A quantum dot of 20 unit cubes in three layers

Layer 1:
· · · ·
· · · ·
A B C ·

Layer 2:
D E F G
H I J K
L M N O

Layer 3:
· P Q ·
R S T ·
· · · ·

Layers are stacked along z, with x to the right and y up the page. Bound the lowest eigenvalue λ of the continuum −∇² in the union of A to T, with ψ = 0 on its surface. Then bound the probabilities of some well-occupied cubes.

Bounds, including those on probabilities, are rounded outwards (lower ones down, upper ones up). Gaps and the probabilities' ranges come from the printed bounds.

Enlarging the dot lowers λ, so the enclosing 4×3×3 box gives λ ≥ π²(1/16 + 1/9 + 1/9) ≥ 2.810. The ball of the same volume 20, with a radius just under 1.6839, lies lower too (Faber–Krahn), so λ ≥ π²/1.6839² ≥ 3.480. Along a wall-to-wall chord of length ℓ, the kinetic energy is at least π²/ℓ² per unit probability. Summed over the axis-parallel chords through a point, 1/ℓ² is 1/16 + 1/9 + 1/4 = 61/144 in E, F, H, I, J, L, M and N; 1/9 + 1/4 + 1/4 = 11/18 in S and T; 1/4 + 1/4 + 1/4 = 3/4 in P and Q; 1/16 + 1/9 + 1 = 169/144 in D, G, K and O; 1/9 + 1/4 + 1 = 49/36 in A, B, C and R. So λ ≥ 61π²/144 ≥ 4.180.

A plane section, which costs at least its own lowest level (certified separately), can replace two of the chords. Each cube then pays for its section and for the chord normal to it.

normal | sections and their lower bounds | a cheapest cube | λ ≥
x | BEIMPS, CFJNQT 4.66; ADHLR 7.68; GKO 10.96 | E: 4.66 + π²/16 | 5.27
y | ABCLMNO, HIJKRST 3.49; DEFGPQ 4.48 | H: 3.49 + π²/9 | 4.58
z | DEFGHIJKLMNO 1.71; PQRST 4.69; ABC 10.96 | E: 1.71 + π²/4 | 4.17

The inscribed 2×2×2 box EFIJPQST gives λ ≤ 3π²/4 ≤ 7.403. A better trial state mixes the normalized ground states of three boxes, each extended by zero: u₁ on EFIJPQST (2×2×2, level 7.403), u₂ on DEFGHIJKLMNO (4×3×1, level 11.59) and u₃ on HIJRST (3×1×2, level 13.44). Where they overlap, (∫uᵢuⱼ, ∫∇uᵢ·∇uⱼ) is (0.412, 1.73) for u₁u₂; (0.486, 2.94) for u₁u₃; (0.383, 1.61) for u₂u₃. These are rounded to the safe side, and ψ = 10u₁ + 3u₂ + u₃ has ∫ψ² ≥ 146.738 and ∫|∇ψ|² ≤ 1030.31, so λ ≤ 7.022.

Hersch's method gives each shared face its own number p, and adds p∫ψ² over that face to the energy on one side and −p∫ψ² on the other, which changes nothing in total. Each cube then separates into intervals with these Robin coefficients at their ends (∞ at walls), and λ is at least the lowest cube's level. The table gives each interval's two coefficients and its ground state, with rounded constants and coordinates measured within the cube, and adds up the exact levels, each rounded down.

cube | x ends: ground state | y | z | level ≥
A | (∞, −0.8): sin(0.759x) | (∞, ∞): sin(πy) | (∞, −2.2): sinh(2.14z) | 0.57 + 9.86 − 4.58 = 5.85
B | (0.8, 0.1): cos(0.863x − 0.75) | (∞, ∞): sin(πy) | (∞, −2.2): sinh(2.14z) | 0.74 + 9.86 − 4.58 = 6.02
C | (−0.1, ∞): sin(1.50(1−x)) | (∞, ∞): sin(πy) | (∞, −2.5): sinh(2.46z) | 2.26 + 9.86 − 6.08 = 6.04
D | (∞, −1.9): sinh(1.80x) | (−1.2, ∞): sinh(0.790(1−y)) | (∞, ∞): sin(πz) | −3.24 − 0.63 + 9.86 = 5.99
E | (1.9, 0.2): sin(1.18x + 0.56) | (−0.4, ∞): sin(1.26(1−y)) | (∞, 0.2): sin(1.69z) | 1.39 + 1.59 + 2.85 = 5.83
F | (−0.2, 2.4): sin(0.982(1−x) + 0.39) | (−0.2, ∞): sin(1.43(1−y)) | (∞, 0.2): sin(1.69z) | 0.96 + 2.05 + 2.85 = 5.86
G | (−2.4, ∞): sinh(2.36(1−x)) | (−0.3, ∞): sin(1.35(1−y)) | (∞, ∞): sin(πz) | −5.56 + 1.82 + 9.86 = 6.12
H | (∞, −1.2): sinh(0.790x) | (1, 1.2): cos(1.36y − 0.63) | (∞, 1.4): sin(2.15z) | −0.63 + 1.84 + 4.61 = 5.82
I | (1.2, 0.2): cos(1.04x − 0.85) | (1.1, 0.4): cos(1.12y − 0.78) | (∞, 0.6): sin(1.88z) | 1.09 + 1.25 + 3.53 = 5.87
J | (−0.2, 2.3): sin(0.969(1−x) + 0.40) | (1.2, 0.2): cos(1.04y − 0.85) | (∞, 0.8): sin(1.96z) | 0.93 + 1.09 + 3.83 = 5.85
K | (−2.3, ∞): sinh(2.25(1−x)) | (1, 0.3): cos(1.04y − 0.76) | (∞, ∞): sin(πz) | −5.06 + 1.08 + 9.86 = 5.88
L | (∞, −0.8): sin(0.759x) | (∞, −1): y | (2.2, ∞): sin(2.33(1−z)) | 0.57 + 5.41 = 5.98
M | (0.8, 0.2): cos(0.926x − 0.71) | (∞, −1.1): sinh(0.553y) | (2.2, ∞): sin(2.33(1−z)) | 0.85 − 0.31 + 5.41 = 5.95
N | (−0.2, 2): sin(0.925(1−x) + 0.43) | (∞, −1.2): sinh(0.790y) | (2.5, ∞): sin(2.38(1−z)) | 0.85 − 0.63 + 5.66 = 5.88
O | (−2, ∞): sinh(1.92(1−x)) | (∞, −1): y | (∞, ∞): sin(πz) | −3.67 + 9.86 = 6.19
P | (∞, 0.2): sin(1.69x) | (−0.6, ∞): sin(1.05(1−y)) | (−0.2, ∞): sin(1.43(1−z)) | 2.85 + 1.10 + 2.05 = 6.00
Q | (−0.2, ∞): sin(1.43(1−x)) | (−0.3, ∞): sin(1.35(1−y)) | (−0.2, ∞): sin(1.43(1−z)) | 2.05 + 1.82 + 2.05 = 5.92
R | (∞, −1.7): sinh(1.55x) | (∞, ∞): sin(πy) | (−1.4, ∞): sinh(1.14(1−z)) | −2.42 + 9.86 − 1.31 = 6.13
S | (1.7, 0.1): sin(1.09x + 0.57) | (∞, 0.6): sin(1.88y) | (−0.6, ∞): sin(1.05(1−z)) | 1.19 + 3.53 + 1.10 = 5.82
T | (−0.1, ∞): sin(1.50(1−x)) | (∞, 0.3): sin(1.74y) | (−0.8, ∞): sin(0.759(1−z)) | 2.26 + 3.03 + 0.57 = 5.86

Hence λ ≥ 5.82, set by H and S, which beats the planes' 5.27. Subdividing tightens this. Each row below uses the optimal p on its grid for the lower bound, and Rayleigh–Ritz with piecewise triquadratic functions for the upper one. Graded parts grow as 1:3:5 from both ends.

parts per side | numbers p | functions | lower | upper | gap/upper | time
1 | 32 | 67 | 5.89 | 6.56 | 10% | 8 ms
2 equal | 368 | 871 | 6.11 | 6.46 | 5.4% | 50 ms
4 equal | 3392 | 8527 | 6.26 | 6.43 | 2.6% | 0.7 s
4 graded | 3392 | 8527 | 6.30 | 6.42 | 1.9% | 0.7 s
6 graded | 11952 | 30647 | 6.351 | 6.408 | 0.89% | 13 s

Add a potential ±v where the ground state has probability P. As a trial state it gives λ(±v) ≤ λ ± vP, so with λ ≤ 6.408, Hersch's lower bounds on λ(+v) and λ(−v) confine P.

place | v | λ(+v) ≥ | λ(−v) ≥ | proved range of P | best trial state
I | 2 | 6.649 | 5.846 | 12.0% to 28.1% | 19.5%
J | 2 | 6.554 | 5.957 | 7.3% to 22.6% | 14.6%
S | 5 | 6.773 | 5.413 | 7.3% to 19.9% | 12.5%